Is there a bond in the 6gπg state of He₂³⁺?

An electron in ℝ³ has H = −½Δ − 2/r_A − 2/r_B in atomic units, with A and B fixed R apart. In ξ = (r_A+r_B)/R and η = (r_B−r_A)/R, the level that becomes 6g in the united atom, 6gπg, has axial angular momentum m = 1, one node in ξ and 3 nodes in η. With its energy E(R), does W = E + 4/R have a well, or dip under its limit at infinite R?

Bounds are rounded outwards (lower ones down, upper ones up), with distances after "good to" rounded up. The percentage and the limit on t come from the printed numbers, and are rounded down.

At large R, 6gπg becomes the antisymmetric pair of n = 4 parabolic states with n₁ = 1, n₂ = 1, at −1/8. There W ≈ −1/8 + 2/R + 60/R³ (uncertified), which repels at long range through the charges 2 and 1 of the fragments.

With E = −2p²/R², 2r_Ar_B(H−E) is the sum of X = −∂(ξ²−1)∂ + 1/(ξ²−1) + p²(ξ²−1) − 4Rξ on ξ > 1 and Y = −∂(1−η²)∂ + 1/(1−η²) + p²(1−η²) on |η| < 1. X's second eigenvalue α and Y's fourth β grow with p and cancel at the level, so 6gπg lies above a trial energy exactly when α + β > 0 there. On Laguerre and Legendre series, X and Y are diagonal plus a sum of squares. Dropping the squares beyond a cut gives exact floors under α and β, and zeroing the coefficients beyond it gives ceilings. At R = 150, cuts at N Laguerre and L Legendre terms of the right parity give:
N | L | W ≥ | W ≤ | above −1/8?
3 | 8 | −0.1351 | −0.1042 | undecided
3 | 9 | −0.1254 | −0.1087 | undecided
3 | 10 | −0.1158 | −0.1107 | yes
3 | 11 | −0.1126 | −0.1114 | yes
3 | 12 | −0.1119 | −0.1116 | yes
4 | 13 | −0.1117 | −0.1116 | yes

By the virial theorem the product RE falls as R grows, with slope −⟨−½Δ⟩. So a floor under E at R keeps W ≥ −1/8 inwards as far as (RE + 4)/(−1/8). From R = 150:
E(150) ≥ −0.139, so RW ≥ 150×(−0.139) + 4 = −16.85, good to 135.
E(135) ≥ −0.14, so RW ≥ 135×(−0.14) + 4 = −14.9, good to 120.
E(120) ≥ −0.142, so RW ≥ 120×(−0.142) + 4 = −13.04, good to 105.
E(105) ≥ −0.145, so RW ≥ 105×(−0.145) + 4 = −11.225, good to 90.
E(90) ≥ −0.148, so RW ≥ 90×(−0.148) + 4 = −9.32, good to 75.
E(75) ≥ −0.152, so RW ≥ 75×(−0.152) + 4 = −7.4, good to 60.
E(60) ≥ −0.159, so RW ≥ 60×(−0.159) + 4 = −5.54, good to 45.
E(45) ≥ −0.17, so RW ≥ 45×(−0.17) + 4 = −3.65, good to 30.
E(30) ≥ −0.191, so RW ≥ 30×(−0.191) + 4 = −1.73, good to 14.
E(14) ≥ −0.242, so RW ≥ 14×(−0.242) + 4 = 0.612, which isn't negative.
These 10 steps (80 ms) prove W ≥ −1/8 for all R ≤ 150. They exclude neither a well above −1/8 nor one beyond 150. The 2/R alone would allow steps of 2/(1/8) ≈ 16; the first is 15, and the shortest but the last 15.

At R = 150, E ≤ −0.13831 lies at least 0.0133 under −1/8, which is at least 49.8% of the repulsion 4/150. Multiplying both charges by t and dividing R by t multiplies E by t² and the repulsion by t³, so 6gπg would dip under its limit for t < 0.498.